Two-electron density-matrix bounds for NaPH, (3e, 5o)

The model geometry is Cs, with these bond lengths in Å: Na–P 2.66; P–H 1.44. Angle: H–P–Na 90°. H is the Coulomb Hamiltonian of 3 electrons in the 5 natural orbitals of a ²A″ CASSCF/cc-pVDZ solution, with 12 inner orbitals (10 a′, 2 a″) kept full. This finite model is defined by its integrals in double precision, and its lower bounds say nothing about the continuum.

Orbitals (Cs labels; main atomic weights; outer means beyond the valence shells):
1 (a′): on P; P 3p 55%, P 3s 39%
2 (a″): P 3pπ
3 (a′): partly outer
4 (a′): partly outer P d
5 (a″): outer P d

The determinant Φ with occupations |21000⟩ and unpaired spins up lies at −503.1484 hartree. E is H's lowest doublet eigenvalue, in millihartree (mEh) from there, and −E will be called the correlation energy. How closely does each positivity condition bound E, and what does it forbid?

Energy bounds are rounded outwards (lower ones down, upper ones up). The gaps and percentages that follow come from the printed numbers, and are rounded up where marked ≤ and down where marked ≥.

⟨H⟩ is linear in the one- and two-electron density matrices (the moments), so its minimum under conditions that every state obeys is a lower bound, here certified in interval arithmetic. The minimizing moments are called the optimum. With annihilators a, occupations n = a†a and their total N, ⟨B†B⟩ ≥ 0 for any linear combination B of monomials aa (D), a†a† (Q) or a†a (G). For aaa (T1) or a†aa (T2), the three-electron terms cancel in ⟨B†B + BB†⟩ ≥ 0. With S_z = S = 1/2, the sum rules are ⟨X(N↑ − 2)⟩ = ⟨X(N↓ − 1)⟩ = ⟨XS₊⟩ = 0 for X = 1 or a†a. They fix 1 ↑↑, 2 ↑↓ and 0 ↓↓ electron pairs, and 3, 12 and 6 hole pairs. The 249 distinct moments fill blocks of these sizes.
operators | A′ | A″
D, Q, ΔS_z = 0 | 13 | 12
D, Q, ΔS_z = ±1 | 4 | 6
G, ΔS_z = 0 | 26 | 24
G, ΔS_z = ±1 | 13 | 12
T1, ΔS_z = ±1/2 | 24 | 26
T1, ΔS_z = ±3/2 | 4 | 6
T2, ΔS_z = ±1/2 | 87 | 88
T2, ΔS_z = ±3/2 | 24 | 26

H couples Φ by V = 92 mEh to a function with occupations |01200⟩ that lies Δ = 1067 above it, so those two alone reach about Δ/2 − √(V² + Δ²/4) = −7.9. Full CI (20 ²A″ functions) gives a state Ψ with the leading weights |21000⟩ 0.977, |01200⟩ 0.0062, |11010⟩ 0.0046, |01020⟩ 0.0031, |02001⟩ 0.0030, |10101⟩ 0.0026 and occupations 1.962, 0.999, 0.015, 0.012, 0.012. Ψ proves E ≤ −25.7009 and is numerically exact, so a lower bound's gap to that is its own slack. Among cheaper upper bounds, CISD (16 functions) gives −25.644, with excitations counted by orbital occupations.

In the ladder, Pauli caps each spin orbital at one electron. An eigenvalue is the least value of a condition's mean square over B with coefficients of norm 1, and the last column has those below −10⁻⁵ of the next two conditions, at each optimum.
conditions | E ≥ | gap | gap over −E | seconds | eigenvalues
D | −74.7 | 48.9991 | 191% | 0.02 | Q −0.37, G −0.49
D+Pauli | −74.7 | 48.9991 | 191% | 0.02 | Q −0.37, G −0.49
DQ | −41.97 | 16.2691 | 63% | 0.03 | G −0.035, T1 −0.040
DG | −25.8297 | 0.1288 | 0.50% | 0.05 | T1 −0.00027
DQG | −25.8297 | 0.1288 | 0.50% | 0.06 | T1 −0.00027, T2 −0.00056
DQG+T1 | −25.7339 | 0.0330 | 0.13% | 0.1 | T2 −0.00013
DQG+T2 | −25.7010 | 0.0001 | ≤ 0.00039% | 0.3 | –
DQG+T1+T2 | −25.7010 | 0.0001 | ≤ 0.00039% | 0.3 | –

The D+Pauli optimum violates Q, for example on orbitals 1 [on P] and 2 [P 3pπ]. Take B₁ = a†₁↑a†₁↓ and B₂ = a†₂↑a†₂↓.
rounded mean of | Ψ | D+Pauli
B₁†B₁ = (1−n₁↑)(1−n₁↓) = 1 − n₁↑ − n₁↓ + n₁↑n₁↓ | 0.015 | 0.133
B₂†B₂ = (1−n₂↑)(1−n₂↓) = 1 − n₂↑ − n₂↓ + n₂↑n₂↓ | 0.004 | 0.119
B₁†B₂ = a₁↓a₁↑a†₂↑a†₂↓ = a†₂↑a†₂↓a₁↓a₁↑ | 0.000 | −0.464
In the last column the cross term's size exceeds the Cauchy–Schwarz limit √(0.133×0.119) = 0.126. For B = B₁ + B₂, ⟨B†B⟩ = 0.133 + 0.119 − 2×0.464 = −0.676, against 0.019 in Ψ. In all, Q closes 67% of the D+Pauli gap. Imposing this 2×2 block alone gives E ≥ −54.0, or 63% of the gain from Q. All of Q on these 2 orbitals gives E ≥ −54.0, or 63% of that gain.

The DQ optimum violates G, for example on orbitals 1 [on P], 2 [P 3pπ], 3 [partly outer] and 5 [outer P d]. Take B₁ = a†₅↑a₂↑, B₂ = a†₃↓a₁↓ and B₃ = a†₁↑a₃↑.
rounded mean of | Ψ | DQ
B₁†B₁ = n₂↑(1−n₅↑) = n₂↑ − n₂↑n₅↑ | 0.987 | 0.977
B₂†B₂ = n₁↓(1−n₃↓) = n₁↓ − n₁↓n₃↓ | 0.979 | 0.965
B₃†B₃ = (1−n₁↑)n₃↑ = n₃↑ − n₁↑n₃↑ | 0.007 | 0.011
B₁†B₂ = a†₂↑a₅↑a†₃↓a₁↓ = −a†₂↑a†₃↓a₅↑a₁↓ | −0.002 | 0.000
B₁†B₃ = a†₂↑a₅↑a†₁↑a₃↑ = a†₁↑a†₂↑a₅↑a₃↑ | 0.030 | 0.093
B₂†B₃ = a†₁↓a₃↓a†₁↑a₃↑ = a†₁↑a†₁↓a₃↓a₃↑ | −0.078 | −0.110
For B = B₁ − B₂ − 7B₃, the last column gives ⟨B†B⟩ = 0.977 + 0.965 + 49×0.011 − 2×0.000 − 14×0.093 − 14×0.110 = −0.361, against 0.801 in Ψ. In all, G closes 99.2% of the DQ gap. Imposing this 3×3 block alone gives E ≥ −39.98, or 12% of the gain from G. All of G on these 4 orbitals gives E ≥ −34.57, or 46% of that gain.

Q adds next to nothing to DG.

The DQG optimum violates T1, for example on orbitals 1 [on P], 2 [P 3pπ] and 5 [outer P d]. Take B₁ = a₂↑a₁↓a₁↑, B₂ = a₅↓a₅↑a₂↑ and B₃ = a₅↑a₂↓a₂↑ (braces are anticommutators).
rounded mean of | Ψ | DQG
{B₁†, B₁} = n₁↑n₁↓n₂↑ + (1−n₁↑)(1−n₁↓)(1−n₂↑) = 1 − n₁↑ − n₁↓ − n₂↑ + n₁↑n₁↓ + n₁↑n₂↑ + n₁↓n₂↑ | 0.97666 | 0.97668
{B₂†, B₂} = n₂↑n₅↑n₅↓ + (1−n₂↑)(1−n₅↑)(1−n₅↓) | 0.00537 | 0.00529
{B₃†, B₃} = n₂↑n₂↓n₅↑ + (1−n₂↑)(1−n₂↓)(1−n₅↑) | 0.00371 | 0.00361
{B₁†, B₂} = [n₂↑ + (1−n₂↑)]a†₁↑a†₁↓a₅↓a₅↑ = a†₁↑a†₁↓a₅↓a₅↑ | −0.04717 | −0.04711
{B₁†, B₃} = [n₂↑ + (1−n₂↑)]a†₁↑a†₁↓a₅↑a₂↓ = a†₁↑a†₁↓a₅↑a₂↓ | 0.05387 | 0.05409
{B₂†, B₃} = −[n₂↑n₅↑ − (1−n₂↑)(1−n₅↑)]a†₅↓a₂↓ = (1 − n₂↑ − n₅↑)a†₅↓a₂↓ | −0.00115 | −0.00114
For B = B₁ + 6B₂ − 12B₃, the last column gives ⟨B†B + BB†⟩ = 0.97668 + 36×0.00529 + 144×0.00361 − 12×0.04711 − 24×0.05409 + 144×0.00114 = −0.01236, against 0.01090 in Ψ. In all, T1 closes 74% of the DQG gap. Imposing this 3×3 block alone gives E ≥ −25.8265, or 3.3% of the gain from T1. All of T1 on these 3 orbitals gives E ≥ −25.8265, or 3.3% of that gain.

The DQG optimum violates T2, for example on orbitals 1 [on P], 2 [P 3pπ] and 4 [partly outer P d]. Take B₁ = a†₄↓a₂↑a₁↑ and B₂ = a†₄↓a₄↑a₂↑.
rounded mean of | Ψ | DQG
{B₁†, B₁} = n₁↑n₂↑(1−n₄↓) + (1−n₁↑)(1−n₂↑)n₄↓ = n₄↓ + n₁↑n₂↑ − n₁↑n₄↓ − n₂↑n₄↓ | 0.97666 | 0.97673
{B₂†, B₂} = n₂↑n₄↑(1−n₄↓) + (1−n₂↑)(1−n₄↑)n₄↓ | 0.00080 | 0.00066
{B₁†, B₂} = −[n₂↑(1−n₄↓) − (1−n₂↑)n₄↓]a†₁↑a₄↑ = −(n₂↑ − n₄↓)a†₁↑a₄↑ | −0.02748 | −0.02769
In the last column the cross term's size exceeds the Cauchy–Schwarz limit √(0.97673×0.00066) = 0.02539. For B = B₁ + 29B₂, ⟨B†B + BB†⟩ = 0.97673 + 841×0.00066 − 58×0.02769 = −0.07423, against 0.05562 in Ψ. In all, T2 closes 99.9% of the DQG gap. Imposing this 2×2 block alone gives E ≥ −25.8201, or 7.5% of the gain from T2. All of T2 on these 3 orbitals gives E ≥ −25.8140, or 12% of that gain.

The DQG+T1 optimum violates T2, for example on orbitals 1 [on P], 2 [P 3pπ], 4 [partly outer P d] and 5 [outer P d]. Take B₁ = a†₄↓a₂↑a₁↑, B₂ = a†₁↓a₅↑a₄↑ and B₃ = a†₄↓a₄↑a₂↑, with {B₁†, B₂} = 0.
rounded mean of | Ψ | DQG+T1
{B₁†, B₁} = n₁↑n₂↑(1−n₄↓) + (1−n₁↑)(1−n₂↑)n₄↓ = n₄↓ + n₁↑n₂↑ − n₁↑n₄↓ − n₂↑n₄↓ | 0.976655 | 0.976575
{B₂†, B₂} = (1−n₁↓)n₄↑n₅↑ + n₁↓(1−n₄↑)(1−n₅↑) | 0.976656 | 0.976514
{B₃†, B₃} = n₂↑n₄↑(1−n₄↓) + (1−n₂↑)(1−n₄↑)n₄↓ | 0.000801 | 0.000769
{B₁†, B₃} = −[n₂↑(1−n₄↓) − (1−n₂↑)n₄↓]a†₁↑a₄↑ = −(n₂↑ − n₄↓)a†₁↑a₄↑ | −0.027476 | −0.027499
{B₂†, B₃} = [n₄↑ + (1−n₄↑)]a†₄↓a†₅↑a₂↑a₁↓ = a†₄↓a†₅↑a₂↑a₁↓ | 0.005101 | 0.005062
For B = 4B₁ − B₂ + 130B₃, the last column gives ⟨B†B + BB†⟩ = 16×0.976575 + 0.976514 + 16900×0.000769 − 1040×0.027499 − 260×0.005062 = −0.317266, against 0.238736 in Ψ. In all, T2 closes 99.7% of the DQG+T1 gap. Imposing this 3×3 block alone gives E ≥ −25.7314, or 7.6% of the gain from T2. All of T2 on these 4 orbitals gives E ≥ −25.7204, or 41% of that gain.

The optima's moments, here and above, are uncertified. In this selection, n with no arrow counts both spins.
rounded mean of | Ψ | DQG+T1+T2 | DQG+T1 | DQG | DQ
n₁ | 1.962 | 1.962 | 1.962 | 1.962 | 1.941
n₂ | 0.999 | 0.999 | 0.999 | 0.999 | 0.992
n₃ | 0.015 | 0.015 | 0.015 | 0.015 | 0.026
n₄ | 0.012 | 0.012 | 0.012 | 0.012 | 0.020
n₅ | 0.012 | 0.012 | 0.012 | 0.012 | 0.022
a†₃↑a†₃↓a₁↓a₁↑ | −0.078 | −0.078 | −0.078 | −0.078 | −0.110
a†₄↑a†₄↓a₁↓a₁↑ | −0.055 | −0.055 | −0.055 | −0.055 | −0.066
a†₅↑a†₅↓a₁↓a₁↑ | −0.047 | −0.047 | −0.047 | −0.047 | −0.069

So −25.7010 ≤ E ≤ −25.7009. CISD provably holds at least 25.644/25.8297 ≥ 99.2% of the correlation energy by DQG, and 25.644/25.7010 ≥ 99.7% by DQG+T1+T2.